Choosing N-representability conditions beyond P, Q and G: 7 electrons in 6 orbitals of the radical C#C[S] with its C1–C2 bond stretched to 2.20 Å

The radical C₂HS (SMILES C#C[S], with its heavy atoms numbered from the left), with its C1–C2 bond stretched from 1.22 to 2.20 Å. It lies along z. Bond lengths in Å: C2–S 1.63. We keep 7 electrons in 6 atom-centred combinations of ROHF/6-31G orbitals of the doublet, and freeze the other 22. They are 1 = sp(C1→C2), 2 = sp(C2→C1), 3 = px(C2), 4 = px(S), 5 = px(C1), 6 = py(C1).

H = Σ h_pq E_pq + ½ Σ (pq|rs)(E_pq E_rs − δ_qr E_ps), where E_pq = a_p†a_q + b_p†b_q, and a and b annihilate up and down electrons. Our bounds are for this finite model, defined by these rounded integrals, with h_pq = h_qp, (pq|rs) = (qp|rs) = (rs|pq) and all others zero. All energies are in millihartree.
h11 = −2474, h22 = −2666, h33 = −2338, h44 = −1742, h55 = −2140, h66 = −2159, h12 = −151, h34 = −88, h35 = 3, h45 = −9
(11|11) = 693, (11|22) = 358, (11|33) = 291, (11|44) = 160, (11|55) = 529, (11|66) = 531, (22|22) = 690, (22|33) = 577, (22|44) = 236, (22|55) = 273, (22|66) = 276, (33|33) = 613, (33|44) = 275, (33|55) = 229, (33|66) = 229, (44|44) = 488, (44|55) = 134, (44|66) = 138, (55|55) = 548, (55|66) = 492, (66|66) = 547
(12|12) = 7, (13|13) = 3, (14|14) = 1, (15|15) = 44, (16|16) = 44, (23|23) = 99, (24|24) = 1, (25|25) = 1, (26|26) = 3, (34|34) = 3, (35|35) = 2, (36|36) = 1, (56|56) = 28
(11|12) = −25, (11|34) = −3, (11|35) = −6, (11|45) = 5, (22|12) = −14, (22|34) = −11, (22|35) = −10, (22|45) = 2, (33|12) = −6, (33|34) = −4, (33|35) = −14, (33|45) = 2, (44|12) = 1, (44|34) = −1, (44|35) = −4, (44|45) = 3, (55|12) = −20, (55|34) = −2, (55|35) = −7, (55|45) = 5, (66|12) = −20, (66|34) = −2, (66|35) = −7, (66|45) = 5
(12|34) = 1, (12|35) = 2, (12|45) = −1, (13|15) = 2, (13|23) = 7, (13|25) = 1, (14|15) = 1, (14|23) = 2, (15|23) = 10, (15|24) = −1, (15|25) = 1, (16|26) = 1, (23|24) = −6

How cheaply can we bound the energy E of the lowest doublet to within 1.5? The variational 2-RDM (two-electron reduced density matrix) lower bound, or bootstrap, is a semidefinite program. Its unknowns are the one- and two-body moments (expectation values), and it minimizes ⟨H⟩ under conditions that the true state meets. The moments that it finds, the minimizer, need not be those of any state. They can be taken real, and averaged over spin rotations and the changes of orbitals' signs that leave H unchanged. For an open shell, averaging over rotations makes the program smaller but the bound weaker. We start with the sum rules ⟨N⟩ = 7, ⟨E_pq N⟩ = 7⟨E_pq⟩ and ⟨S²⟩ = ¾, and with ⟨O†O⟩ ≥ 0 for every O that removes two electrons (the P condition), adds two (Q) or moves one (G). At each step we try further conditions, going on to larger ones, up to a limit, if none gains much. We shortlist them by their results, and from that list keep the cheapest that meets the target, or else the cheapest that gains at least half as much as the best.

For orbital 1, say, α1 = a1†a1, β1 = b1†b1, α1′ = 1 − α1, n1 = E11, q1 = n1 − 1, S1 is its spin, and s1 projects on single occupation. A configuration lists the number of electrons in each orbital. The upper bound comes from a trial state, here the lowest doublet eigenvector, at −9663.97. Its main configurations, with their weights rounded down, are 111211 40.9%, 021211 20.5%, 112111 11.3%, 020221 5.0%, 022111 4.3%, 021121 4.3%. Numbers are computed in floating point unless they are called proved. Proved bounds are rounded outwards. Unproved energies and gains can be off by 1 in their last digit, as we round them so that they add up. Working uses the printed numbers, an expectation value given without working uses the unrounded moments, and a 0 may be a small number rounded.

Step 1. P, Q and G give −9680.80, which leaves a gap of 16.83. We show a few of the moments, rounded, in units of 10⁻³. We mostly pick ones that differ a lot from the trial state's, or that a test below depends on.
moment | meaning | trial state | minimizer
q2 | excess electrons in sp(C2→C1) | 281 | 302
s1 | sp(C1→C2) singly occupied | 586 | 612
S1·S2 | spin correlation of sp(C1→C2) and sp(C2→C1) | −410 | −426
S1·S6 | spin correlation of sp(C1→C2) and py(C1) | 74 | 108
S2·S6 | spin correlation of sp(C2→C1) and py(C1) | −88 | −115
E34 | an electron from px(S) to px(C2) | 464 | 480
E32² | a pair from sp(C2→C1) to px(C2) | −18 | −33
Against the trial state, the minimizer changes the terms of H that move no electrons by −22.7. Among the others, it saves most on moving an electron from px(S) to px(C2) (−3.7), then a pair from sp(C2→C1) to px(C2) (−1.5).

To find the numbered tests, we scan thousands of simple inequalities at the minimizer, and pick a few that it breaks, favouring short ones with a large estimated gain. For contrast, we sometimes add one that it meets.

(1) X = q1 + q2, the electrons in sp(C1→C2) and sp(C2→C1) less 2, takes integer values, so X² ≥ X.
⟨X⟩ = ⟨q1 + q2⟩ = −268 + 302 = 34
⟨X²⟩ = ⟨2 − s1 − s2 + 2 q1q2⟩ = 2000 − 612 − 591 + 2(−395) = 7
⟨½X(X − 1)⟩ = ½(7) − ½(34) = −13.5, which is impossible. The trial state gives 3.5.

Erdahl's T1 condition is ⟨O†O + OO†⟩ ≥ 0 for any sum O of products of three annihilators. The three-body terms cancel.
(2) This tests the spins and occupations of sp(C1→C2), sp(C2→C1) and py(C1) with the T1 operators u = a1a2b6, v = b1a2a6 and w = a1b2a6, writing (u,v) for ⟨u†v + vu†⟩.
(u,u) = ⟨α1α2β6 + α1′α2′β6′⟩ = ⟨1 − α1 − α2 − β6 + α1α2 + α1β6 + α2β6⟩ = 1000 − 366 − 651 − 508 + 18 + 148 + 372 = 13
(v,v) = ⟨β1α2α6 + β1′α2′α6′⟩ = ⟨1 − β1 − α2 − α6 + β1α2 + β1α6 + α2α6⟩ = 1000 − 366 − 651 − 508 + 302 + 148 + 296 = 221
(w,w) = ⟨α1β2α6 + α1′β2′α6′⟩ = ⟨1 − α1 − β2 − α6 + α1β2 + α1α6 + β2α6⟩ = 1000 − 366 − 651 − 508 + 302 + 220 + 372 = 369
(u,v) = ⟨−a1†b6†b1a6⟩ = 72
(u,w) = ⟨−a2†b6†b2a6⟩ = −77
(v,w) = ⟨−a1†b2†b1a2⟩ = −284
For O = 7u − 5v − 2w, (O,O) = 49(13) + 25(221) + 4(369) − 70(72) − 28(−77) + 20(−284) = −926, which is impossible. The trial state gives 575.

T2 is like T1, but for products of a creator followed by two annihilators. Braces limit O to some orbitals. Three sets in braces give the orbitals for each of O's three factors. Doublet or quartet limits O to that spin. We can ask that a few orbitals have a positive reduced density matrix, with only the electron numbers and spins that the other orbitals can complete. Its higher moments are new unknowns, shared with any other condition on those orbitals.
A condition's cost is its number of Lagrange multipliers: one for an equation or inequality, and r(r + 1)/2 for each spin block with r rows, which makes 2034 for P, Q and G. Its least eigenvalue is that of its matrix at the current minimizer, in the moments' units, with a row for each distinct product of operators. Its gain is the rise in the bound when we add it and solve again. A density matrix has a row for each allowed state. Higher moments are chosen to make the least eigenvalue as large as possible, even where kept conditions share them.
To search for good orbitals for a type of condition, we estimate the gains of many choices, solve with up to three of the most promising, and list the best. Other candidates may just take the orbitals of a numbered test. In all we solve with 16 conditions, and list 8.
condition | cost | least eigenvalue | gain
density matrix of {1,2} | 15 | −1.7 | 0.46
(1) for every choice of orbitals | 15 | – | 0.46
quartet T1 on {1,2,3,4,5} | 55 | −6.4 | 0.06
density matrix of {1,2,6} | 104 | −1.5 | 3.55
(2) for every choice of orbitals | 120 | – | 0.73
doublet T2 on {3,4,5,6}†{1,2}{1,2} | 136 | −16 | 1.62
doublet T1 on {1,2}{1,5,6}{2,5,6} | 171 | −13 | 2.47
T1 on {1,2}{1,5,6}{2,5,6} | 181 | −13 | 2.49
We keep the density matrix of {1,2,6}, and the gap falls to 13.28.

Step 2.
moment | meaning | trial state | minimizer
s1 | sp(C1→C2) singly occupied | 586 | 601
S1·S2 | spin correlation of sp(C1→C2) and sp(C2→C1) | −410 | −426
S3·S6 | spin correlation of px(C2) and py(C1) | −225 | −198
S4·S5 | spin correlation of px(S) and px(C1) | −107 | −129
E34 | an electron from px(S) to px(C2) | 464 | 477

(3) This tests the amplitude for moving a pair from sp(C1→C2) to px(C1) with the T1 operators u = a1b1a2, v = a1a2b2 and w = a2a5b5.
(u,u) = ⟨α1β1α2 + α1′β1′α2′⟩ = ⟨1 − α1 − β1 − α2 + α1β1 + α1α2 + β1α2⟩ = 1
(v,v) = ⟨α1α2β2 + α1′α2′β2′⟩ = ⟨1 − α1 − α2 − β2 + α1α2 + α1β2 + α2β2⟩ = 7
(w,w) = ⟨α2α5β5 + α2′α5′β5′⟩ = ⟨1 − α2 − α5 − β5 + α2α5 + α2β5 + α5β5⟩ = 149
(u,v) = ⟨b2†b1 − b2†b1α1 − b2†b1α2⟩ = −2
(u,w) = ⟨a5†b5†b1a1⟩ = −22
(v,w) = ⟨−a5†b5†b2a1⟩ = −8
For O = 7u + 2v + w, (O,O) = 49(1) + 4(7) + 149 + 28(−2) + 14(−22) + 4(−8) = −170, which is impossible. The trial state gives 44.

(4) The spin of py(C1) can couple to px(C1) only while that holds one electron, and S5·S6 is −¾ in a singlet and ¼ in a triplet. So S5·S6 ≤ ¼ s5.
⟨¼ s5 − S5·S6⟩ = ¼(814) − 193 = 10.5, so it holds. The trial state gives 19.6.

(5) W = 8 S1·S2 + 3 S2·S5 vanishes unless sp(C2→C1) has an unpaired electron. If only orbital 1 has one too, W ≥ −6, and if only 5 has, W ≥ −9/4. If both have, W is 11/4 in the quartet and −25/4 or ¾ in the doublets. So W ≥ −(25/4) s2.
⟨(25/4) s2 + 8 S1·S2 + 3 S2·S5⟩ = (25/4)(588) + 8(−426) + 3(−107) = −54, which is impossible. The trial state gives 97. Mixing in 54/151 ≈ 36% of the trial state would repair it, so alone it can close at most that much of the gap.

The Brillouin conditions are ⟨[H, E_pq]⟩ = 0, which holds in any eigenstate.
We solve with 21 conditions, and list 12. From a long list like this one we also drop some at random, but never the best of all.
condition | cost | least eigenvalue | gain
(5) alone | 1 | – | 0.13
density matrix of {5,6} | 15 | 0.10 | 0.00
Brillouin conditions | 15 | – | 0.00
doublet T2 on {3,5}†{1,2}{1,2} | 36 | −10 | 0.43
T1 on {1,2,5} | 37 | −3.6 | 0.32
T1 on {3,4,5} | 37 | −5.6 | 0.33
quartet T1 on {1,2,3,4,5} | 55 | −4.2 | 0.09
(3) for every choice of orbitals | 120 | – | 0.27
T1 on {1,2}{1,5,6}{2,5,6} | 181 | −3.8 | 0.51
T1 on {1,2,3,5} | 220 | −11 | 1.59
density matrices of {1,2,3}, {1,2,5} and {3,4,5} | 312 | −0.54 | 3.25
quartet T2 on {1,2,3,4}†{1,2}{2,3,4,5} | 406 | −12 | 1.43
We keep the density matrices of {1,2,3}, {1,2,5} and {3,4,5}, and the gap falls to 10.03.

Step 3. The unit is now 10⁻⁴.
moment | meaning | trial state | minimizer
s6 | py(C1) singly occupied | 10000 | 9839
S3·S5 | spin correlation of px(C2) and px(C1) | −3934 | −4263
S3·S6 | spin correlation of px(C2) and py(C1) | −2250 | −1528
E34 | an electron from px(S) to px(C2) | 4639 | 4740
E53 | an electron from px(C2) to px(C1) | 4938 | 5197

(6) This tests the amplitude for moving an electron from px(S) to px(C2) with the T1 operators u = a3a5b6, v = a3b5a6, w = a4a5b6 and x = a4b5a6.
(u,u) = ⟨α3α5β6 + α3′α5′β6′⟩ = ⟨1 − α3 − α5 − β6 + α3α5 + α3β6 + α5β6⟩ = 733
(v,v) = ⟨α3β5α6 + α3′β5′α6′⟩ = ⟨1 − α3 − β5 − α6 + α3β5 + α3α6 + β5α6⟩ = 2556
(w,w) = ⟨α4α5β6 + α4′α5′β6′⟩ = ⟨α4′ − α4′α5 − α4′β6 + α5β6⟩ = 1765
(x,x) = ⟨α4β5α6 + α4′β5′α6′⟩ = ⟨α4′ − α4′β5 − α4′α6 + β5α6⟩ = 2213
(u,v) = ⟨−a5†b6†b5a6⟩ = 1262
(u,w) = ⟨−a3†a4 + a3†a4α5 + a3†a4β6⟩ = 761
(u,x) = 0
(v,w) = 0
(v,x) = ⟨−a3†a4 + a3†a4β5 + a3†a4α6⟩ = −118
(w,x) = ⟨−a5†b6†b5a6⟩ = 1262
For O = 4u − 2v − 2w + x, (O,O) = 16(733) + 4(2556) + 4(1765) + 2213 − 16(1262) − 16(761) + 8(0) + 8(0) − 4(−118) − 4(1262) = −5719, which is impossible. The trial state gives 1341.

The stability condition is ⟨[O†, [H, O]]⟩ ≥ 0 for every combination O of the E_pq, which keeps N and S and so can't lower the energy.
We solve with 13 conditions, and list 8.
condition | cost | least eigenvalue | gain
T1 on {5}{6}{3,4} | 13 | −281 | 1.13
T1 on {3,5,6} | 37 | −43 | 0.04
quartet T1 | 210 | −16 | 0.05
T1 on {1,2,3,5} | 220 | −57 | 0.37
T1 on {3,4,5,6} | 220 | −303 | 1.40
doublet T1 on {1,2,6}{1,2,6}{3,4,5} | 378 | −188 | 2.47
T1 on {1,2,6}{1,2,6}{3,4,5} | 423 | −188 | 2.47
stability condition | 666 | – | 0.00
We keep T1 on {3,4,5,6}, and the gap falls to 8.63.

Step 4.
moment | meaning | trial state | minimizer
s6 | py(C1) singly occupied | 10000 | 9814
S2·S6 | spin correlation of sp(C2→C1) and py(C1) | −875 | −1099
S3·S4 | spin correlation of px(C2) and px(S) | −553 | −738
E34 | an electron from px(S) to px(C2) | 4639 | 4847
E32² | a pair from sp(C2→C1) to px(C2) | −176 | −384
Against the trial state, the minimizer changes the terms of H that move no electrons by −10.5. Among the others, it saves most on moving an electron from px(S) to px(C2) (−4.8), then a pair from sp(C2→C1) to px(C2) (−2.1).

We solve with 19 conditions, and list 10.
condition | cost | least eigenvalue | gain
Brillouin conditions | 15 | – | 0.01
T1 on {1,2,3} | 37 | 32 | 0.00
density matrix of {1,3,4} | 104 | −0.29 | 0.20
doublet T1 on {1,2}{3,4}{3,4,5} | 136 | −121 | 1.28
quartet T1 | 210 | −20 | 0.04
doublet T2 on {1,3,5}†{1,2,5}{1,2,5} | 378 | −72 | 0.25
density matrices of {1,2,4}, {1,3,4}, {1,3,5} and {3,4,6} | 416 | −2.5 | 0.62
T1 on {1,2,6}{1,2,6}{3,4,5} | 423 | −106 | 1.22
quartet T2 on {1,2,3,4}†{1,3,4,5}{2,3,4,5} | 820 | −64 | 0.75
T1 on {1,2,3,4,5} | 875 | −150 | 3.65
We keep T1 on {1,2,3,4,5}, and the gap falls to 4.98.

Step 5.
moment | meaning | trial state | minimizer
S1·S6 | spin correlation of sp(C1→C2) and py(C1) | 743 | 917
S2·S6 | spin correlation of sp(C2→C1) and py(C1) | −875 | −1066
S3·S4 | spin correlation of px(C2) and px(S) | −553 | −751
E34 | an electron from px(S) to px(C2) | 4639 | 4769
E53 | an electron from px(C2) to px(C1) | 4938 | 5094

(7) Let T = S3 + S4, the spin of px(C2) and px(S), and R = S − T. They must couple to spin ½, so T·S = ½(S² + T² − R²) is 0 if T² = 0, and otherwise has these ranges: T² = ¾, −¼ to ¾; T² = 2, −½ to 1. So T² + 3 T·S ≥ 0.
⟨T²⟩ = ⟨¾ s3 + ¾ s4 + 2 S3·S4⟩ = ¾(7223) + ¾(2725) + 2(−751) = 5959
⟨T·R⟩ = ⟨S1·S3 + S2·S3 + S3·S5 + S3·S6 + S1·S4 + S2·S4 + S4·S5 + S4·S6⟩ = −975 + 714 + (−3826) + (−2133) + (−120) + 105 + (−1118) + (−547) = −7900
With T·S = T² + T·R, ⟨T² + 3 T·S⟩ = ⟨4 T² + 3 T·R⟩ = 4(5959) + 3(−7900) = 136, so it holds. The trial state gives 624.

T2′ extends T2 by letting each of its two squares add its own single annihilators, on any of the same orbitals, to O. Three-positivity is ⟨O†O⟩ ≥ 0 for every O with terms of degree one and three, with the three-body moments as new unknowns.
We solve with 25 conditions, and list 12.
condition | cost | least eigenvalue | gain
Brillouin conditions | 15 | – | 0.00
density matrix of {3,4,6} | 104 | −3.1 | 0.04
doublet T1 on {1,2}{3,4}{3,4,5} | 136 | 5.6 | 0.00
quartet T1 | 210 | 0 | 0.00
doublet T1 on {1,5,6}{1,5,6}{2,3,5,6} | 351 | −17 | 0.07
density matrix of {1,2,3,5} | 846 | −1.4 | 1.69
three-positivity on {3,4,6} | 1094 | −16 | 0.02
doublet T2 on {3,4,5,6}†{5,6}{3,4,5,6} | 1176 | −36 | 0.04
density matrices of {1,2,3,5} and {1,2,5,6} | 1692 | −1.9 | 2.43
quartet T2 on {1,2,3,4,5}†{1,3,4,5,6}{2,3,4,5,6} | 2850 | −55 | 0.51
T2′ on {1,2,3,5} | 2928 | −55 | 0.57
T2′ on {1,2,4,5,6}†{1,2,3}{2,3,5,6} | 7363 | −100 | 1.36
The last addition has cut the gain of doublet T1 on {1,2}{3,4}{3,4,5} from 1.28 to 0.00. We keep the density matrix of {1,2,3,5}, and the gap falls to 3.29.

Step 6.
moment | meaning | trial state | minimizer
s6 | py(C1) singly occupied | 10000 | 9880
S3·S4 | spin correlation of px(C2) and px(S) | −553 | −677
S3·S6 | spin correlation of px(C2) and py(C1) | −2250 | −2046
E34 | an electron from px(S) to px(C2) | 4639 | 4735
E53 | an electron from px(C2) to px(C1) | 4938 | 5043

We solve with 8 conditions, and list 7.
condition | cost | least eigenvalue | gain
stability condition | 666 | – | 0.00
density matrices of {1,2,3,5} and {1,2,5,6} | 1692 | −0.69 | 0.74
doublet T1 | 2485 | −26 | 0.40
all of T1 | 2695 | −26 | 0.40
three-positivity on {1,2,5,6} | 5732 | −18 | 0.40
T2′ on {1,2,3,5,6} | 10455 | −54 | 1.08
T2′ on {1,2,3,4,5,6}†{2,3,6}{1,2,3,4,5} | 16824 | −69 | 1.87
We keep T2′ on {1,2,3,4,5,6}†{2,3,6}{1,2,3,4,5}, and the gap falls to 1.42.

These six additions cost 19181, and meet the target. Leaving out each addition in turn would lose 0.08, 0.11, 0.00, 0.20, 0.48 and 1.87. So T1 on {3,4,5,6}, the costliest that the target can spare, could now be dropped, which would save 220 and leave a gap of 1.42. For comparison, P, Q and G would leave 6.97 with all of T1 at a cost of 2695, or 1.78 with all of T2′ at a cost of 30201.

For the member of the multiplet with Sz = S, which S₊ annihilates, instead of the average over rotations, P, Q and G alone would cost 5772 and leave an energy gap of 10.08.

For the conditions that we kept, the Lagrange multipliers write H as a constant plus terms with nonnegative expectation values (a sum-of-squares certificate, too long to print). Rounding them and the trial state, checking in exact arithmetic and rounding the result outwards proves −9665.40 ≤ E ≤ −9663.97.
Evaluating the certificate in the trial state shows where the remaining gap is, rounded so as to add up: 0.04 in P, 0.02 in Q, 0.24 in G, 0.01 in the density matrix of {1,2,6}, 0.08 in the density matrices of {1,2,3}, {1,2,5} and {3,4,5}, 0.18 in T1 on {1,2,3,4,5}, 0.16 in the density matrix of {1,2,3,5} and 0.69 in T2′ on {1,2,3,4,5,6}†{2,3,6}{1,2,3,4,5}. The other condition has under 0.01.